Moment hierarchy for a Kitaev–Γ-type model on a 1/4-depleted square lattice, K = (−1, −1, −1, −1), Γ = −0.3

Spins 1/2 with Pauli matrices σ = (X, Y, Z) sit on an infinite square lattice with 1/4 of its sites removed. Its 2D cell has six sites (A1 to A4, B1, B2), and A4(0,−1) is A4 shifted by (0,−1) cells. Each cell's nine bonds form four symmetry classes:
class 1, K₁ = −1: x-bonds A1–A4(0,−1), A2–A3(−1,0) (making dimers)
class 2, K₂ = −1: y-bond A1–A2; z-bond A3–A4 (making dimers)
class 3, K₃ = −1: x-bond B1–B2 (making dimers)
class 4, K₄ = −1: y-bonds A3–B2, A4–B1; z-bonds A1–B2, A2–B1 (making three-site paths)
H = Σ K σᵞᵢσᵞⱼ + Γ Σ (σᵅᵢσᵝⱼ + σᵝᵢσᵅⱼ) counts each bond once, with Γ = −0.3. Here γ is the bond's own axis, and α and β are the other two. Bound the ground-state energy per site, e.

Bounds and proved ranges are rounded outwards (lower ends down, upper ends up). Gaps and percentages come from the printed numbers.

Let k₁, k₂, k₃, k₄ be the means of ⟨σᵞσᵞ⟩ over each class and g₁, g₂, g₃, g₄ those of ⟨σᵅσᵝ + σᵝσᵅ⟩ over each class. Then e = −(1/3)k₁ − (1/3)k₂ − (1/6)k₃ − (2/3)k₄ − 0.1 g₁ − 0.1 g₂ − 0.05 g₃ − 0.2 g₄. A symmetry that permutes the bonds' axes permutes X, Y and Z with them, by a rotation that includes time reversal if the permutation is odd. One bond is diagonal in Bell states, with levels 1, 1, −0.4, −1.6. Term by term, e ≥ −(3/2) × 1.6 = −2.4000.

Any state bounds e from above. These repeat a unit along the given cell vectors, perhaps with commuting or disjoint gates on top, so that interval arithmetic can evaluate them on the infinite lattice.
optimized unit | repeated by | e ≤
six unentangled spins | (1,0) (0,1) | −0.8 + 10⁻⁶
six spins with 9 commuting gates exp(−iθSᶻSᶻ), one a bond, in local axes | (1,0) (0,1) | −1.1135
one 12-site cluster | (1,1) (1,−1) | −1.1496
one 12-site cluster joined by two 4-site gates | (1,1) (1,−1) | −1.1822

The matrix ⟨P†Q⟩ over any list of operators is positive semidefinite in every state. A ground state averaged over symmetries keeps its energy, so entries can be equated under translations and 4 point operations, and many vanish or coincide by spin symmetries and time reversal. Optimizing over the remaining entries, or moments, is a semidefinite program, whose dual certificate is verified in interval arithmetic. Lists are centred on A1 and B1, with 1 included, and reach is the sum of an operator's sites' distances from the centre, in bonds. For example, with A1, A4(0,−1), A2, B2 as sites 0 to 3, the matrix's real part includes
P \ Q | X₀ | X₁ | Y₃ | iZ₀Y₂ | iZ₀Z₁
X₀ | 1 | k₁ | ⟨X₀Y₃⟩ | k₂ | ⟨Y₀Z₁⟩
X₁ | k₁ | 1 | ⟨X₁Y₃⟩ | 0 | ⟨Z₀Y₁⟩
Y₃ | ⟨X₀Y₃⟩ | ⟨X₁Y₃⟩ | 1 | 0 | 0
iZ₀Y₂ | k₂ | 0 | 0 | 1 | ⟨Z₁Y₂⟩
iZ₀Z₁ | ⟨Y₀Z₁⟩ | ⟨Z₀Y₁⟩ | 0 | ⟨Z₁Y₂⟩ | 1

rung | operators added (how many at each centre) | moments | e ≥ | relative gap to −1.1822 | seconds
1 | X, Y, Z to reach 1 (12+12); H's own bond strings to reach 1 (9+9) | 21 | −1.3857 | 17% | <0.1
2 | X, Y, Z to reach 3 (48+42); H's own bond strings to reach 3 (27+27) | 316 | −1.3857 | 17% | 0.1
3 | other Pauli strings on bonds to reach 1 (18+18) | 316 | −1.3012 | 10% | 0.1
4 | products of spins two steps apart to reach 2 (72+63) | 806 | −1.2829 | 8.5% | 0.4
5 | three-spin products to reach 2 (81+81) | 1226 | −1.2799 | 8.3% | 1
6 | other Pauli strings on bonds to reach 5 (108+90); three-spin products to reach 4 (270+297) | 3801 | −1.2486 | 5.6% | 18
Three-spin products live on connected triples.

Starting from rung 5's −1.2799, each group of operators is either dropped or extended by one shell, and the extensions' gains were used to choose rung 6:
operators | e ≥ if dropped | next reach (how many) | moments | e ≥ if extended
X, Y, Z | −1.2998 | 4 (78+72) | 2270 | −1.2737
H's own bond strings | −1.2821 | 5 (54+45) | 1956 | −1.2751
other Pauli strings on bonds | −1.2916 | 3 (54+54) | 1419 | −1.2691
products of spins two steps apart | −1.2979 | 4 (171+162) | 2996 | −1.2700
three-spin products | −1.2829 | 3 (243+243) | 2112 | −1.2585
Dropping X, Y, Z costs most, 0.0199 or 20% of that rung's gap. Of the extensions that were run, that of three-spin products gains most, 0.0214 or 22% of that rung's gap.

Rung 6 raises the −2.4000 found by hand to −1.2486, with a separate certificate that isn't printed. So −1.2486 ≤ e ≤ −1.1822, which is 0.3822 to 0.4486 below the unentangled state's −0.8. Diagonalizing 12 sites with periods (1,1) (1,−1) gives an uncertified −1.2503, which the lower bound rules out for the infinite lattice. Minimizing and maximizing a mean under rung 5 and e ≤ −1.1822 bounds it too.
symmetry-averaged mean | rung 6, uncertified | best trial state | proved range
k₁ | 0.499 | 0.430 | 0.088 to 0.830
k₂ | 0.551 | 0.522 | 0.094 to 0.881
k₃ | 0.549 | 0.517 | not run
k₄ | 0.526 | 0.520 | not run
g₁ | 0.918 | 0.644 | not run
g₂ | 1.057 | 1.194 | not run
g₃ | 1.032 | 1.099 | not run
g₄ | 1.036 | 0.966 | 0.339 to 1.351

At other values of Γ, rung 5 and a state with commuting gates, its repeating unit and angles chosen afresh for each row, give these bounds, beside some of the rung's uncertified means:
Γ | e ≥ | e ≤ | relative gap | g₁ | g₂ | g₃ | g₄
−0.9 | −2.2285 | −1.9381 | 15% | 1.02 | 1.09 | 1.08 | 1.06
−0.7 | −1.9108 | −1.6618 | 15% | 1.02 | 1.08 | 1.08 | 1.06
−0.5 | −1.5942 | −1.3866 | 15% | 1.01 | 1.07 | 1.06 | 1.06
−0.1 | −0.9728 | −0.8465 | 15% | 0.97 | 0.90 | 0.85 | 1.06
0.1 | −0.9605 | −0.8465 | 13% | −0.99 | −0.59 | −0.20 | −1.08
0.5 | −1.5152 | −1.3866 | 9.3% | −1.16 | −0.63 | −0.34 | −1.18